Quantum bond vibrations in a C₂₂H₁₄⁺ skeleton with five six-membered rings

In a Su–Schrieffer–Heeger model without Coulomb terms, 21 π electrons in all, each of spin ½, move on 22 carbon atoms, bonded along 1–2–3–4–5–6–7–8–9–10–1, 3–8, 6–14–15–16–17–18–13–14, 7–11–12–13, 15–22–21–20–19–16. The one-electron matrix h has −t on each of the 26 bonds, and each t is the coordinate of its own untruncated oscillator, with the potential (t − 1)²/κ and the quantum ω. In units of an unstrained bond's hopping, κ = 1 and ω = 0.1. Enclose the ground energy E, counted from the free oscillators' zero-point energy.

Bounds are rounded outwards (lower ones down, upper ones up), and both terms of a bond's energy are rounded so as to lower it. The tables' gaps come from the printed numbers.

At t = 1, det(x + h) = (x − 1)(x + 1)(x²⁰ − 25x¹⁸ + 262x¹⁶ − 1509x¹⁴ + 5263x¹² − 11538x¹⁰ + 15952x⁸ − 13557x⁶ + 6670x⁴ − 1693x² + 169). The occupied Hückel levels are −2.542, −2.282, −1.930, −1.637, −1.477, −1.343, −1.226, −1.000, −0.881, −0.603, −0.550, the last singly, which before rounding give −30.389. A Lewis structure that doubles 1–10, 2–3, 4–5, 6–14, 7–11, 8–9, 12–13, 15–22, 16–19, 17–18, at t = 2, gives E ≤ −10·3 = −30.

At any geometry the electrons' energy is at least −tr|X| − μ, with X = h − μ, and tr|X| ≤ tr(A + XA⁻¹X)/2 for every matrix A > 0. That is quadratic in the t's, so H lies above a set of softened harmonic oscillators. For μ = 0 and a diagonal A, each atom adds −A/2. A bond gains −ct², with c the mean of 1/A on its two atoms, and its ground energy is −c/(1 − κc) + (ω/2)(√(1 − κc) − 1).
A = 2.5, as in McClelland's bound, gives E ≥ −22·1.25 − 26(0.6667 + 0.0113) = −45.128. Better, take A = 2.4 on the 14 atoms with two bonds and 2.8 on the eight atoms with three bonds:
nine bonds of type 2–2: c = 5/12, 1 − κc = 7/12, energy −0.7143 − 0.0119
ten bonds of type 2–3: c = 65/168, 1 − κc = 103/168, energy −0.6311 − 0.0109
seven bonds of type 3–3: c = 5/14, 1 − κc = 9/14, energy −0.5556 − 0.01
So E ≥ −(14·2.4 + 8·2.8)/2 − 9·0.7262 − 10·0.642 − 7·0.5656 = −44.915.

From above, relaxing the bonds to t = 1 + κp, with p the bond order, moves the levels to −3.93, −3.59, −3.09, −2.65, −2.38, −2.15, −1.92, −1.61, −1.44, −1.09, −0.87, at an elastic cost of 9.099. From the unrounded levels, that determinant gives E ≤ −39.454, and mixing in states with one phonon and one electron–hole pair gives E ≤ −39.570 (70 ms). The tables give upper minus lower bound relative to the upper bound's gain over Hückel, here 9.181. The choice A = |X|, with μ at the Fermi level, makes the inequality exact at one geometry, but here μ lies on the half-filled level, so |X| is singular. The first two rows are worked above, and the last bound is a separate certificate with a full matrix A.
A | E ≥ | gap
a number | −45.128 | 61%
by number of bonds | −44.915 | 58%
optimized (70 ms) | −40.293 | 7.9%

The optimized A leaves frequencies of 0.31 to 0.77 times ω. Against the determinant it loses 0.839, 33% of that in the potential's minimum and 67% in zero-point energy, while the phonon admixture gains 0.116. Uncertified:
bonds | relaxed t | mean t in the lower bound
1–2 | 1.71 | 1.70
1–10 | 1.63 | 1.59
2–3 | 1.53 | 1.55
3–4 | 1.54 | 1.49
3–8, 15–16 | 1.54 | 1.53
4–5 | 1.65 | 1.73
5–6 | 1.61 | 1.52
6–7 | 1.51 | 1.54
6–14 | 1.43 | 1.49
7–8 | 1.40 | 1.45
7–11 | 1.63 | 1.54
8–9 | 1.63 | 1.57
9–10 | 1.65 | 1.69
11–12 | 1.64 | 1.72
12–13 | 1.56 | 1.51
13–14 | 1.58 | 1.55
13–18 | 1.46 | 1.50
14–15 | 1.51 | 1.47
15–22 | 1.53 | 1.56
16–17 | 1.48 | 1.49
16–19 | 1.56 | 1.55
17–18 | 1.80 | 1.75
19–20 | 1.74 | 1.70
20–21 | 1.56 | 1.59
21–22 | 1.75 | 1.70

one change | range of relaxed t | E ≥, optimized A | E ≤ | gap
ω = 0.03 | as above | −39.867 | −39.491 | 4.1%
ω = 0.3 | as above | −41.267 | −39.758 | 16%
ω = 0.5 | as above | −42.110 | −39.914 | 23%
ω = 1 | as above | −44.009 | −40.222 | 39%
κ = 0.1 | 1.04 to 1.07 | −31.454 | −31.310 | 16%
κ = 0.2 | 1.09 to 1.15 | −32.461 | −32.230 | 13%
κ = 0.3 | 1.13 to 1.23 | −33.454 | −33.149 | 11%
κ = 1.2 | 1.47 to 1.97 | −42.237 | −41.404 | 7.6%
κ = 1.5 | 1.58 to 2.24 | −45.160 | −44.157 | 7.3%